Two-electron density-matrix bounds for CH₃SiH₂⁻ with C–H2 and C–H3 at 2.2 Å, (8e, 8o)

The model geometry is Cs, with these bond lengths in Å: Si–C 1.99; C–H1 1.10; C–H2, C–H3 1.10; Si–H4, Si–H5 1.56. Angles: H1–C–Si 115°, H2–C–Si 110°, H4–Si–C 96°. Dihedrals: H1–C–Si–H4 47°, H2–C–Si–H4 168°, H3–C–Si–H4 −74°. From there C–H2 and C–H3 are set to 2.2 Å, the pieces moving rigidly. H is the Coulomb Hamiltonian of 8 electrons in the 8 natural orbitals of a ¹A′ CASSCF/def2-SVP solution, with 9 inner orbitals (7 a′, 2 a″) kept full. This finite model is defined by its integrals in double precision, and its lower bounds say nothing about the continuum.

Orbitals (Cs labels; main atomic weights):
1 (a′): σ(Si–C, C–H1); C 2s 54%, H1 1s 26%
2 (a′): σ(Si–C, C–H1); C 2p 57%, H1 1s 19%
3 (a′): σ(C–H2, C–H3); H2/H3 1s 51%, C 2p 40%
4 (a″): σ(C–H2, C–H3); H2/H3 1s 61%, C 2p 38%
5 (a′): σ*(C–H2, C–H3); H2/H3 1s 48%, C 2p 40%
6 (a″): σ*(C–H2, C–H3); C 2p 59%, H2/H3 1s 39%
7 (a′): σ*(Si–C, C–H1); C 2p 36%, H1 1s 31%
8 (a′): σ*(Si–C, C–H1); Si 3p 29%, C 2s 23%, H1 1s 22%

The determinant Φ with occupations |22220000⟩ lies at −329.1977 hartree. E is H's lowest singlet eigenvalue, in millihartree (mEh) from there, and −E will be called the correlation energy. How closely does each positivity condition bound E, and what does it forbid?

Energy bounds are rounded outwards (lower ones down, upper ones up). The gaps and percentages that follow come from the printed numbers, and are rounded down where marked ≥.

⟨H⟩ is linear in the one- and two-electron density matrices (the moments), so its minimum under conditions that every state obeys is a lower bound, here certified in interval arithmetic. The minimizing moments are called the optimum. With annihilators a, occupations n = a†a and their total N, ⟨B†B⟩ ≥ 0 for any linear combination B of monomials aa (D), a†a† (Q) or a†a (G). For aaa (T1) or a†aa (T2), the three-electron terms cancel in ⟨B†B + BB†⟩ ≥ 0. The moments are spin-invariant, and obey the sum rules ⟨X(N − 8)⟩ = ⟨XS_z⟩ = 0 for X = 1 or a†a. So the 8 electrons form 10 singlet and 18 triplet pairs, as do the 8 holes. The 616 distinct moments fill blocks of these sizes.
operators | A′ | A″
D, Q, spin 0 | 24 | 12
D, Q, spin 1 | 16 | 12
G, spin 0 | 40 | 24
G, spin 1 | 40 | 24
T1, spin 1/2 | 94 | 74
T1, spin 3/2 | 26 | 30
T2, spin 1/2 | 288 | 224
T2, spin 3/2 | 120 | 104

H couples Φ by V = 175 mEh to a function with occupations |22111100⟩ that lies Δ = 589 above it, so those two alone reach about Δ/2 − √(V² + Δ²/4) = −48. Full CI (924 ¹A′ functions) gives a state Ψ with the leading weights |22220000⟩ 0.734, |22111100⟩ 0.102, |22022000⟩ 0.054, |22200200⟩ 0.040, |22202000⟩ 0.021, |22002200⟩ 0.014 and occupations 1.980, 1.972, 1.740, 1.733, 0.294, 0.235, 0.025, 0.021. Ψ proves E ≤ −183.141 and is numerically exact, so a lower bound's gap to that is its own slack. Among cheaper upper bounds, CISD (87 functions) gives −157, CISDT (299 functions) gives −160 and CISDTQ (625 functions) gives −181.55.

In the ladder, Pauli caps each spin orbital at one electron. An eigenvalue is the least value of a condition's mean square over B with coefficients of norm 1, and the last column has those below −10⁻⁵ of the next two conditions, at each optimum.
conditions | E ≥ | gap | gap over −E | seconds | eigenvalues
D | −3135 | 2951.859 | 1612% | 0.1 | Q −2.8, G −10
D+Pauli | −2428 | 2244.859 | 1226% | 0.1 | Q −1.0, G −5.0
DQ | −811 | 627.859 | 343% | 0.1 | G −2.3, T1 −0.49
DG | −217.0 | 33.859 | 18% | 0.2 | Q −0.11, T1 −0.11
DQG | −204.0 | 20.859 | 11% | 0.2 | T1 −0.025, T2 −0.045
DQG+T1 | −190.27 | 7.129 | 3.9% | 0.5 | T2 −0.0098
DQG+T2 | −184.151 | 1.010 | 0.55% | 4.0 | T1 −0.00027
DQG+T1+T2 | −184.111 | 0.970 | 0.53% | 4.5 | –

D alone lets orbital 1 [σ(Si–C, C–H1)] hold 3.41 electrons, and Pauli closes 24% of the D gap.

The D+Pauli optimum violates Q, for example on orbital 1 [σ(Si–C, C–H1)]. For B = a†₁↑a†₁↓, B†B = (1−n₁↑)(1−n₁↓) = 1 − n₁↑ − n₁↓ + n₁↑n₁↓ has the mean 0.004 in Ψ, but −0.576 in that optimum. In all, Q closes 72% of the D+Pauli gap. Imposing this inequality alone gives E ≥ −2390, or 2.4% of the gain from Q.

The DQ optimum violates G, for example on orbitals 1 [σ(Si–C, C–H1)], 3 [σ(C–H2, C–H3)], 5 [σ*(C–H2, C–H3)] and 8 [σ*(Si–C, C–H1)]. Take B₁ = a†₃↑a₁↓ and B₂ = a†₅↑a₈↓.
rounded mean of | Ψ | DQ
B₁†B₁ = n₁↓(1−n₃↑) = n₁↓ − n₁↓n₃↑ | 0.128 | 0.295
B₂†B₂ = (1−n₅↑)n₈↓ = n₈↓ − n₅↑n₈↓ | 0.008 | −0.016
B₁†B₂ = a†₁↓a₃↑a†₅↑a₈↓ = a†₁↓a†₅↑a₈↓a₃↑ | 0.004 | −0.274
The last column's −0.016 for B₂ is already impossible, and the cross term makes it worse. For B = B₁ + B₂, ⟨B†B⟩ = 0.295 − 0.016 − 2×0.274 = −0.269, against 0.144 in Ψ. In all, G closes 97% of the DQ gap. Imposing this 2×2 block alone gives E ≥ −805, or 1.0% of the gain from G. All of G on these 4 orbitals gives E ≥ −763, or 7.9% of that gain.

The DG optimum violates Q, for example on orbitals 2 [σ(Si–C, C–H1)], 3 [σ(C–H2, C–H3)] and 5 [σ*(C–H2, C–H3)]. Take B₁ = a†₅↑a†₅↓, B₂ = a†₃↑a†₃↓ and B₃ = a†₂↑a†₂↓.
rounded mean of | Ψ | DG
B₁†B₁ = (1−n₅↑)(1−n₅↓) = 1 − n₅↑ − n₅↓ + n₅↑n₅↓ | 0.798 | 0.786
B₂†B₂ = (1−n₃↑)(1−n₃↓) = 1 − n₃↑ − n₃↓ + n₃↑n₃↓ | 0.075 | 0.087
B₃†B₃ = (1−n₂↑)(1−n₂↓) = 1 − n₂↑ − n₂↓ + n₂↑n₂↓ | 0.007 | 0.007
B₁†B₂ = a₅↓a₅↑a†₃↑a†₃↓ = a†₃↑a†₃↓a₅↓a₅↑ | −0.228 | −0.265
B₁†B₃ = a₅↓a₅↑a†₂↑a†₂↓ = a†₂↑a†₂↓a₅↓a₅↑ | −0.010 | −0.054
B₂†B₃ = a₃↓a₃↑a†₂↑a†₂↓ = a†₂↑a†₂↓a₃↓a₃↑ | 0.004 | −0.023
For B = B₁ + 2B₂ + 2B₃, the last column gives ⟨B†B⟩ = 0.786 + 4×0.087 + 4×0.007 − 4×0.265 − 4×0.054 − 8×0.023 = −0.298, against 0.206 in Ψ. In all, Q closes 38% of the DG gap. Imposing this 3×3 block alone gives E ≥ −216.8, or 1.5% of the gain from Q. All of Q on these 3 orbitals gives E ≥ −215.9, or 8.5% of that gain.

The DQG optimum violates T1, for example on orbitals 3, 4 [σ(C–H2, C–H3)] and 5 [σ*(C–H2, C–H3)]. Take B₁ = a₄↓a₄↑a₃↑ and B₂ = a₅↓a₅↑a₃↑ (braces are anticommutators).
rounded mean of | Ψ | DQG
{B₁†, B₁} = n₃↑n₄↑n₄↓ + (1−n₃↑)(1−n₄↑)(1−n₄↓) = 1 − n₃↑ − n₄↑ − n₄↓ + n₃↑n₄↑ + n₃↑n₄↓ + n₄↑n₄↓ | 0.765 | 0.778
{B₂†, B₂} = n₃↑n₅↑n₅↓ + (1−n₃↑)(1−n₅↑)(1−n₅↓) | 0.028 | 0.001
{B₁†, B₂} = [n₃↑ + (1−n₃↑)]a†₄↑a†₄↓a₅↓a₅↑ = a†₄↑a†₄↓a₅↓a₅↑ | −0.137 | −0.129
In the last column the cross term's size exceeds the Cauchy–Schwarz limit √(0.778×0.001) = 0.028. For B = B₁ + 4B₂, ⟨B†B + BB†⟩ = 0.778 + 16×0.001 − 8×0.129 = −0.238, against 0.117 in Ψ. In all, T1 closes 66% of the DQG gap. Imposing this 2×2 block alone gives E ≥ −203.5, or 3.6% of the gain from T1. All of T1 on these 3 orbitals gives E ≥ −203.4, or 4.4% of that gain.

The DQG optimum violates T2, for example on orbitals 4 [σ(C–H2, C–H3)] and 5, 6 [σ*(C–H2, C–H3)]. Take B₁ = a†₄↓a₆↑a₅↑ and B₂ = a†₅↓a₆↑a₄↑.
rounded mean of | Ψ | DQG
{B₁†, B₁} = (1−n₄↓)n₅↑n₆↑ + n₄↓(1−n₅↑)(1−n₆↑) = n₄↓ − n₄↓n₅↑ − n₄↓n₆↑ + n₅↑n₆↑ | 0.765 | 0.781
{B₂†, B₂} = n₄↑(1−n₅↓)n₆↑ + (1−n₄↑)n₅↓(1−n₆↑) | 0.029 | 0.002
{B₁†, B₂} = −[n₆↑ + (1−n₆↑)]a†₅↑a†₅↓a₄↓a₄↑ = −a†₅↑a†₅↓a₄↓a₄↑ | 0.137 | 0.129
In the last column the cross term's size exceeds the Cauchy–Schwarz limit √(0.781×0.002) = 0.040. For B = B₁ − 4B₂, ⟨B†B + BB†⟩ = 0.781 + 16×0.002 − 8×0.129 = −0.219, against 0.133 in Ψ. In all, T2 closes 95% of the DQG gap. Imposing this 2×2 block alone gives E ≥ −203.6, or 2.0% of the gain from T2. All of T2 on these 3 orbitals gives E ≥ −203.4, or 3.0% of that gain.

The DQG+T1 optimum violates T2, for example on orbitals 1, 2 [σ(Si–C, C–H1)], 3, 4 [σ(C–H2, C–H3)] and 7 [σ*(Si–C, C–H1)]. Take B₁ = a†₄↓a₄↑a₂↑, B₂ = a†₃↓a₃↑a₂↑, B₃ = a†₇↓a₇↑a₂↑ and B₄ = a†₁↓a₂↑a₁↑.
rounded mean of | Ψ | DQG+T1
{B₁†, B₁} = n₂↑n₄↑(1−n₄↓) + (1−n₂↑)(1−n₄↑)n₄↓ = n₄↓ + n₂↑n₄↑ − n₂↑n₄↓ − n₄↑n₄↓ | 0.0538 | 0.0558
{B₂†, B₂} = n₂↑n₃↑(1−n₃↓) + (1−n₂↑)(1−n₃↑)n₃↓ | 0.0539 | 0.0557
{B₃†, B₃} = n₂↑n₇↑(1−n₇↓) + (1−n₂↑)(1−n₇↑)n₇↓ | 0.0030 | 0.0027
{B₄†, B₄} = n₁↑(1−n₁↓)n₂↑ + (1−n₁↑)n₁↓(1−n₂↑) | 0.0029 | 0.0014
{B₁†, B₂} = [n₂↑ + (1−n₂↑)]a†₃↓a†₄↑a₄↓a₃↑ = a†₃↓a†₄↑a₄↓a₃↑ | −0.0516 | −0.0552
{B₁†, B₃} = [n₂↑ + (1−n₂↑)]a†₄↑a†₇↓a₇↑a₄↓ = a†₄↑a†₇↓a₇↑a₄↓ | 0.0003 | 0.0007
{B₁†, B₄} = −[n₂↑ + (1−n₂↑)]a†₁↓a†₄↑a₄↓a₁↑ = −a†₁↓a†₄↑a₄↓a₁↑ | 0.0010 | 0.0012
{B₂†, B₃} = [n₂↑ + (1−n₂↑)]a†₃↑a†₇↓a₇↑a₃↓ = a†₃↑a†₇↓a₇↑a₃↓ | 0.0004 | 0.0009
{B₂†, B₄} = −[n₂↑ + (1−n₂↑)]a†₁↓a†₃↑a₃↓a₁↑ = −a†₁↓a†₃↑a₃↓a₁↑ | 0.0007 | 0.0001
{B₃†, B₄} = −[n₂↑ + (1−n₂↑)]a†₁↓a†₇↑a₇↓a₁↑ = −a†₁↓a†₇↑a₇↓a₁↑ | −0.0011 | −0.0015
For B = B₁ + B₂ − B₃ − B₄, the last column gives ⟨B†B + BB†⟩ = 0.0558 + 0.0557 + 0.0027 + 0.0014 − 2×0.0552 − 2×0.0007 − 2×0.0012 − 2×0.0009 − 2×0.0001 − 2×0.0015 = −0.0036, against 0.0034 in Ψ. In all, T2 closes 86% of the DQG+T1 gap. Imposing this 4×4 block alone gives E ≥ −190.13, or 2.3% of the gain from T2. All of T2 on these 5 orbitals gives E ≥ −190.07, or 3.2% of that gain.

The optima's moments, here and above, are uncertified. In this selection, n with no arrow counts both spins, and S is an orbital's spin.
rounded mean of | Ψ | DQG+T1+T2 | DQG+T1 | DQG | DQ
n₁ | 1.980 | 1.979 | 1.976 | 1.966 | 1.589
n₂ | 1.972 | 1.971 | 1.962 | 1.961 | 1.605
n₃ | 1.740 | 1.736 | 1.735 | 1.730 | 1.104
n₄ | 1.733 | 1.733 | 1.732 | 1.725 | 1.099
n₅ | 0.294 | 0.295 | 0.301 | 0.310 | 0.938
n₆ | 0.235 | 0.239 | 0.241 | 0.243 | 0.897
n₇ | 0.025 | 0.026 | 0.028 | 0.033 | 0.383
n₈ | 0.021 | 0.022 | 0.024 | 0.031 | 0.385
a†₅↑a†₅↓a₃↓a₃↑ | −0.228 | −0.230 | −0.233 | −0.242 | −0.091
a†₆↑a†₆↓a₄↓a₄↑ | −0.204 | −0.205 | −0.211 | −0.212 | −0.282
a†₅↑a†₅↓a₄↓a₄↑ | −0.137 | −0.131 | −0.132 | −0.129 | 0.103
S₃·S₄ | −0.077 | −0.078 | −0.083 | −0.085 | 0.060
S₅·S₆ | −0.077 | −0.078 | −0.082 | −0.086 | 0.044

So −184.111 ≤ E ≤ −183.141. CISD provably holds at least 157/204.0 ≥ 76.9% of the correlation energy by DQG, and 157/184.111 ≥ 85.2% by DQG+T1+T2.